Rydberg blockade on a 14-site patch of the square lattice, at detuning Δ = 0.5

14 atoms sit on a square grid of spacing 1 (dots are empty):
  .  1  .  2  .
  3  4  5  6  7
  8  9 10 11 12
  . 13  . 14  .
A radius of 1.6 blockades 33 pairs. No such pair may be doubly excited. In units of half the Rabi frequency, H = −Σ σˣᵢ − Δk on the allowed configurations, where k counts excited atoms and Δ = 0.5. Bound the lowest energy E₀.

Bounds, including those on Hψ/ψ, ⟨k⟩ and the cliques' levels, are rounded outwards (lower ones down, upper ones up). Widths come from the printed bounds.

Keeping the blockade only inside the cliques {1,3,4}, {2,7}, {5,6,10,11}, {8,9,13}, {12,14} enlarges the space, which can only lower the energy. Each clique is then a superatom whose drive grows as √size, with lowest level −(0.5 + √(0.25 + 4×4))/2 > −2.266, −(0.5 + √(0.25 + 4×3))/2 = −2 and −(0.5 + √(0.25 + 4×2))/2 > −1.687, so E₀ ≥ −2.266 − 2×2 − 2×1.687 = −9.64.

Off-diagonal elements are ≤ 0, so E₀ ≥ min Hψ/ψ for any ψ > 0 (Barta). The N(k) configurations with k excitations leave at most F(k) atoms free to be excited. Take ψ = 0.69ᵏ. Then Hψ/ψ (last column) is lowest for an excited set that leaves the most free:
k | N | such a set | its free atoms | F | −k/0.69 − 0.5k − 0.69F ≥
0 | 1 | {} | {1…14} | 14 | −9.66
1 | 14 | {1} | {2,6…14} | 10 | −8.85
2 | 58 | {1,2} | {8…14} | 7 | −8.73
3 | 82 | {1,2,8} | {10,11,12,14} | 4 | −8.61
4 | 37 | {1,2,8,10} | {12} | 1 | −8.49
5 | 2 | {1,2,8,10,12} | {} | 0 | −9.75
So this ψ gives E₀ ≥ −9.75. From above, ψ = 0.65ᵏ weights the rows by N×0.4225ᵏ ≈ 1, 5.92, 10.4, 6.18, 1.18, 0.0269. The unrounded weights give ⟨k⟩ ≥ 2.028, so E₀ ≤ −(0.5 + 2/0.65)⟨k⟩ ≤ −7.25.

Now let ψ be any function of k. Barta gives E₀ ≥ −8.71 if every ratio r(k) = ψ(k+1)/ψ(k) has F(k)r(k) ≤ 8.71 − 0.5k − k/r(k−1). Rounding each down:
  r(0) = 8.71/14 → 0.622
  r(1) = (8.71 − 0.5 − 1/0.622)/10 → 0.66
  r(2) = (8.71 − 1 − 2/0.66)/7 → 0.668
  r(3) = (8.71 − 1.5 − 3/0.668)/4 → 0.679
  r(4) = (8.71 − 2 − 4/0.679)/1 → 0.818
and finally 8.71 − 2.5 − 5/0.818 ≈ 0.098 ≥ 0. This is a tridiagonal eigenproblem with squared off-diagonals (k+1)F(k) = 14, 20, 21, 16, 5. Rayleigh's upper bound replaces F(k) by its mean (k+1)N(k+1)/N(k), giving 14, 2²×58/14 ≈ 16.6, 3²×82/58 ≈ 12.7, 4²×37/82 ≈ 7.22, 5²×2/37 ≈ 1.35.

Or each excited atom brings its own factor:
atoms | neighbours | factor | true occupation ≈
1, 2, 13, 14 | 1: {3,4,5} | 0.82 | 0.30
3, 7, 8, 12 | 3: {1,4,8,9} | 0.7 | 0.15
4, 6, 9, 11 | 4: {1,3,5,8,9,10} | 0.42 | 0.07
5, 10 | 5: {1,2,4,6,9,10,11} | 0.7 | 0.08
Of the 194 configurations, none is worse than the first of these three:
  {1,2,8,10,12} excited, none free: −2.5 − 2/0.82 − 3/0.7 ≥ −9.225
  {1,2,9,11} excited, none free: −2 − 2/0.82 − 2/0.42 ≥ −9.201
  none excited, all free: −4×0.82 − 6×0.7 − 4×0.42 ≥ −9.160
So E₀ ≥ −9.225, against −9.75 with one factor.

Barta's and Rayleigh's bounds, each optimized separately, with parameters counted after symmetry and widths relative to the 5.0533 that driving provably gains below −2.5:
  ψ(k), from the two tridiagonal eigenvalues (5 parameters): [−8.7054, −7.3042], 28%
  a factor per excited atom (4 parameters): [−9.1935, −7.4789], 34%
  × a function of k (8 parameters): [−8.2765, −7.4927], 16%
  × a factor per free atom (12 parameters): [−7.7371, −7.5462], 3.8%
  × pair factors at distance 2 in the blockade graph (20 parameters): [−7.6906, −7.5487], 2.8%
  eigenvector (all 194 configurations): [−7.5534, −7.5533]

Eigenvectors also give E₀ ≥ −7.0321 at Δ = 0.25 and −8.1269 at 0.75. By concavity in Δ, the ground state's ⟨k⟩ lies between 4(7.5533 − 7.0321) = 2.0848 and 4(8.1269 − 7.5533) = 2.2944.